Ising model on the stuffed kagome lattice, with J₁, J₁′, W and h

The infinite stuffed kagome lattice consists of the integer points (x, y), of type A where x and y are both even and B elsewhere, with metric R² = x² + xy + y². Each site has a spin σ = ±1, and H = Σ J σᵢσⱼ + Σ W σᵢσⱼσₖ − Σ h σᵢ, counting each pair once, with couplings labelled by symmetry class. W acts on every image of the equilateral triangle (1,0), (0,1), (1,1) (1/2 per site).

class | R² | example | pairs per site
1 | 1 | (0,0) to (1,0), A–B | 3/2
1′ | 1 | (1,0) to (0,1), B–B | 3/2

Bound the ground-state energy per site, E₀, for (J₁, J₁′, W, h) = (4, 2, 1, 2), (−20, 5, 7, 1) and (6, 5, −1, 1).

With spatial averages M = ⟨σ⟩, C = ⟨σᵢσⱼ⟩ and T = ⟨σᵢσⱼσₖ⟩, the energy per site is E = (3/2)J₁C₁ + (3/2)J₁′C₁′ + (1/2)WT − (1/4)hM_A − (3/4)hM_B. An inequality that holds in every state of a small cluster can be averaged over all the cluster's symmetry images. That makes it a linear constraint on these moments in any configuration, periodic or not. Below, a, b, c, … are the values on a cluster's sites, in order, and brackets give the classes of their pairs. Each step adds a constraint that the last optimum violates, and minimizes E again. The steps were picked from a wider search, with the final certificate known.

For (4, 2, 1, 2), E = −(1/2)M_A − (3/2)M_B + 6C₁ + 3C₁′ + (1/2)T. Term by term, E ≥ −23/2 at the moments (M_A, M_B, C₁, C₁′, T) = (1, 1, −1, −1, −1).
On the pair a (1,0), b (0,1) [types BB; in class 1′], L₁ = ⟨(1−a)(1−b)⟩ = 1 − 2M_B + C₁′ ≥ 0. It was −2 at the last optimum; now linear programming gives E ≥ −10 at (1, 0, −1, −1, −1).
On (0,0), (1,0) [types AB; in class 1], L₂ = ⟨(1−a)(1−b)⟩ = 1 − M_A − M_B + C₁ ≥ 0. It was −1; now E ≥ −19/2 at (0, 0, −1, −1, −1).
On the equilateral triangle a (0,0), b (1,0), c (0,1) [types ABB; ab, ac in class 1; bc in 1′], ⟨(a+b+c)²⟩ = 3 + 4C₁ + 2C₁′ ≥ 1, as the sum is odd, so L₃ = 1 + 2C₁ + C₁′ ≥ 0. It was −2; now E ≥ −9/2 at (−1, 1, −1, 1, −1).
On (1,0), (0,1), (1,1) [types BBB], add these lines, whose means follow the arrows:
  −(a + b + c) → −3M_B
  −(ab + ac + bc) → −3C₁′
  3abc → 3T
Over 2³ states the least sum is −3, so L₄ = 1 − M_B − C₁′ + T ≥ 0. It was −2; now E ≥ −25/6 at (1/3, 1/3, −1/3, −1/3, −1).
The certificate is E + 25/6 = (5/12)L₁ + (1/2)L₂ + (11/4)L₃ + (1/6)L₄ + (1/3)(1 + T), in which no term is negative. From above, a search of periodic cells suggests σ = −1 only where x − y ≡ 0 mod 3 (12-site √3×√3 cell). Per cell 12 of 18 and 12 of 18 pairs are antiparallel, which matches the optimum, so E₀ = −25/6.
Relative to the ordering energy (a uniformly random configuration’s energy minus this one’s), 25/6, the gap went 176%, 140%, 128%, 8.0%, 0, and dropping one constraint reopens it to 20% (L₁), 8.0% (L₂), 128% (L₃) or 8.0% (L₄). For general couplings the multipliers are (12J₁′ + 5h − 6J₁)/24 on L₁, h/4 on L₂, (6J₁ − h)/8 on L₃, (6J₁ − 12J₁′ + h)/12 on L₄ and (12J₁′ + 6W − 6J₁ − h)/12 on (1 + T). Varying h alone, the proof holds for 0 ≤ h ≤ 6. Above 6 the structure is beaten by σ = −1 on type A and σ = +1 on type B, with moments (−1, 1, −1, 1, 1).

For (−20, 5, 7, 1), E = −(1/4)M_A − (3/4)M_B − 30C₁ + (15/2)C₁′ + (7/2)T. With L₁ to L₄, E ≥ −165/4 at (1, 0, 1, −1, −1).
On the sites of L₂, L₅ = ⟨(1−a)(1+b)⟩ = 1 − M_A + M_B − C₁ ≥ 0. It was −1; now E ≥ −41 at (0, 0, 1, −1, −1).
On the sites of L₃, (b+c−a)² ≥ 1 gives L₆ = 1 − 2C₁ + C₁′ ≥ 0. It was −2; now E ≥ −25 at (−1, −1, 1, 1, −1).
The certificate is E + 25 = L₄ + (1/4)L₅ + (17/2)L₆ + (51/4)(1 − C₁) + (5/2)(1 + T). Take σ = −1 everywhere. Per cell 0 of 6 and 0 of 6 pairs are antiparallel, which matches the optimum, so E₀ = −25.
Relative to the ordering energy, 25, the gap went 65%, 64%, 0, and dropping one constraint reopens it to 8.0% (L₄), 2.0% (L₅) or 64% (L₆). As C₁′ = 1 + L₆ − 2(1 − C₁), and C₁′ ≤ 1 always, any configuration within ε of E₀ has 1 − (8/51)ε ≤ C₁′ ≤ 1.

For (6, 5, −1, 1), E = −(1/4)M_A − (3/4)M_B + 9C₁ + (15/2)C₁′ − (1/2)T. With L₁ to L₆, E ≥ −33/4 at (1, 0, 0, −1, 1).
On (1,0), (0,1), (1,1) [types BBB; all pairs in class 1′], (a+b+c)² ≥ 1 gives L₇ = 1 + 3C₁′ ≥ 0. It was −2; now E ≥ −19/3 at (1/3, 1/3, −1/3, −1/3, 1).
On (1,0), (0,1), (1,1) [types BBB; all pairs in class 1′; abc in T], L₈ = ⟨(1−a)(1−b)(1−c)⟩ = 1 − 3M_B + 3C₁′ − T ≥ 0. It was −2; now E ≥ −6 at (1, −1/3, −1/3, −1/3, 1).
The certificate is E + 6 = (9/2)L₃ + (3/4)L₇ + (1/4)L₈ + (1/4)(1 − M_A) + (1/4)(1 − T). Take σ = −1 only where y ≡ 1 mod 2 (4-site cell). Per cell 4 of 6 and 4 of 6 pairs are antiparallel, which matches the optimum, so E₀ = −6.
Relative to the ordering energy, 6, the gap went 38%, 5.6%, 0, and dropping one constraint reopens it to 97% (L₃), 21% (L₇) or 5.6% (L₈). For general couplings the multipliers are 3J₁/4 on L₃, (2J₁′ − J₁ − h)/4 on L₇, h/4 on L₈, h/4 on (1 − M_A) and (−2W − h)/4 on (1 − T). Varying h alone, the proof holds for 0 ≤ h ≤ 2.

The searches whose results were kept took 0.5 s.